Second-order bounds on the electric field gradient at N12 in heptazine

Heptazine, C₆H₃N₇, has the SMILES C1=NC2=NC=NC3=NC=NC(=N1)N23, whose order numbers its heavy atoms. It is held planar, with these (y, z) in Å and their images under y → −y: C1 (2.27, 1.31), N2 (2.37, −0.02), C3 (1.22, −0.70), N4 (1.20, −2.04), C5 (0, −2.62), N10 (−1.17, 2.06), C11 (0, 1.41), N13 (0, 0). Hydrogens lie on the outer bisectors, with C–H = 1.09 Å. Ĥ is the Coulomb Hamiltonian of 14 π electrons (74 more are frozen) in 10 orbitals: π₁² π₂² π₃² π₄² π₅² π₆² π₇² of Hartree–Fock (RHF) in 6-31G, and the lowest 3 of the 6 virtual π combinations closest to the STO-3G space. Its rounded integrals define a finite-basis problem, not the continuum one. Energies are in Eh, with totals counted from E(RHF) = −609.744 Eh. The Fock levels are π₁ −0.746 (37% on N13), π₂ −0.609 (18% each on N2 and N8), π₃ −0.608 (17% on C11), π₄ −0.528 (39% on N13), π₅ −0.483, π₆ −0.483, π₇ −0.350, π₈ 0.051, π₉ 0.102 and π₁₀ 0.102. Percentages are uncertified weights of orbitals on atoms and, below, of vectors in excitations i → a of the RHF determinant (only the largest are listed).

ψ is the lowest of 2510 ¹A₁ states (in C₂v), and A is the electric field gradient at N12, Σq(3x² − r²)/r⁵ over all other charges q, about that nucleus, averaged over its C₂v images (in a.u.). Operators are projected on these states. Enclose ⟨A⟩ in ψ with a width quadratic in the error of the trial states φ: the normalized Møller–Plesset wavefunctions through a given order. A sharp floor under the second level may be used. Bounds are rounded outwards. Widths are taken from the printed bounds; other table entries, intermediate steps and diagnostics use unrounded values.

As exceptions, shares of the width and ratios quoted in the text come from the printed numbers. The bound s on the sine of φ's angle to ψ is rounded up.

The one-electron matrix of A has the rounded eigenvalues −0.957, −0.705, 0.001, 0.002, 0.004 (×2), 0.006, 0.008, 0.009, 0.02, and the nuclei and frozen electrons add 2.605. Filling the unrounded ones from either end with 7 pairs gives A₋ = −0.69 ≤ A ≤ A₊ = 2.72. The second ¹A₁ level (78% π₇ → π₁₀), rounded down, is β = 0.215. A verified Cholesky factorization of Ĥ − β plus a rank-one term proves that only ψ lies below it (this step needs the whole matrix, and is not timed below). Let E and a be the means in φ, r = (Ĥ − E)φ, σ = ‖r‖ and f = (A − a)φ. By Temple and Eckart, the sine of φ's angle to ψ is at most s = σ/√(σ² + (β − E)²).

For x ⊥ φ, subtracting [Ĥ, |x⟩⟨φ| − |φ⟩⟨x|] from A leaves ⟨A⟩ unchanged since ψ is an eigenstate (the hypervirial theorem). In φ, the mean becomes a′ = a − 2⟨r, x⟩ and the spread ρ = ‖f − Kx‖, where K is Ĥ − E projected off φ. Splitting ψ along and across φ then puts ⟨A⟩ between a′ ∓ 2sρ + s²(A∓ − a′ ∓ 2σ‖x‖), and solving Kx ≈ f removes the term linear in s.

Order 3 has E = −0.0459 and σ = 0.01446, so s = 0.01446/√(0.01446² + 0.2609²) ≈ 0.0554. It has a = 0.2902, ‖f‖ = 0.7261 and ⟨r, f⟩ = −0.00148. On f, K has mean 0.43767 and root mean square 0.46938, so the best multiple is x = (0.43767/0.46938²) f = 1.99 f, with ρ = 0.7261×√(1 − (0.43767/0.46938)²) ≈ 0.262. With x minimizing ρ among m vectors f, Kf, …:
m | ms | ρ | ‖x‖ | a′ | 2sρ | lower | upper
0 | – | 0.726 | 0 | 0.2902 | 0.0804 | 0.20 | 0.38
1 | 16 | 0.262 | 1.44 | 0.2961 | 0.0290 | 0.263 | 0.333
2 | 34 | 0.116 | 1.77 | 0.2996 | 0.0129 | 0.283 | 0.320
4 | 58 | 0.0431 | 1.90 | 0.3012 | 0.00477 | 0.293 | 0.314
8 | 87 | 0.00447 | 1.94 | 0.3011 | 0.000495 | 0.297 | 0.310
16 | 130 | 2.75×10⁻⁵ | 1.94 | 0.3010 | 3.05×10⁻⁶ | 0.297 | 0.309

At m = 8 the bounds are 0.3011 − 0.000495 − 0.00306×(0.991 + 0.056) and 0.3011 + 0.000495 + 0.00306×(2.419 + 0.056). The two terms in ρ are then 7.6% of the width, against 89% at m = 0. The last x is 41% π₇ → π₁₀, 24% π₆ → π₁₀ and 9.0% π₃ → π₉, and its largest contributions to a′ − a are 0.0034 (π₆ → π₁₀), 0.0017 (π₅ → π₉) and 0.00087 (π₄ → π₈).

Diagonalization gives 0.30108, from which these errors are counted. Each row uses the first m within 15% of its best width (before clipping to A's range), and the last column divides its width by 0.0505, the distance from RHF's 0.2506 to the uncertified true 0.3011 (A₋ or A₊ marks a bound no better than that):
φ | dimension | σ | s | error of a | of the last a′ | width at m = 0 | m used | lower | upper | relative width
RHF | 1 | 0.204 | 0.689 | −0.050 | 0.0073 | 3.2 | 4 | A₋ | 2.0 | 53
order 1 | 133 | 0.0684 | 0.259 | −0.048 | 0.00080 | 0.99 | 8 | 0.21 | 0.49 | 5.5
order 2 | 1518 | 0.0292 | 0.112 | −0.023 | −6.4×10⁻⁵ | 0.38 | 8 | 0.286 | 0.335 | 0.97
order 3 | 2510 | 0.0145 | 0.0554 | −0.011 | −6.7×10⁻⁵ | 0.18 | 8 | 0.297 | 0.310 | 0.26
order 4 | 2510 | 0.00734 | 0.0282 | −0.0052 | −2.7×10⁻⁵ | 0.085 | 16 | 0.3002 | 0.3030 | 0.055
order 6 | 2510 | 0.00189 | 0.00722 | −0.0011 | −2.6×10⁻⁶ | 0.022 | 16 | 0.30102 | 0.30121 | 0.0038

From order 1 to order 6, s falls 36-fold, the plain width 45-fold and the corrected one 1500-fold. The RHF value, 0.250606, is first excluded by order 2, and order 6 proves that correlation in this space raises ⟨A⟩ by 0.05041 to 0.05061 a.u. ⟨A⟩ is positive, as order 1 is the first to prove. Of the uncertified shift, 0.0505, changes of occupation (chiefly π₆ −0.022, π₇ −0.029, π₈ +0.040, π₉ +0.038 and π₁₀ +0.038) supply 0.0066. The other 0.0439 is off-diagonal, A_pq times the density matrix, with its largest terms from π₆–π₁₀ (2×0.280×0.0495 ≈ 0.028), π₅–π₉ (2×0.133×0.0493 ≈ 0.013) and π₃–π₉ (2×0.220×0.0102 ≈ 0.0045).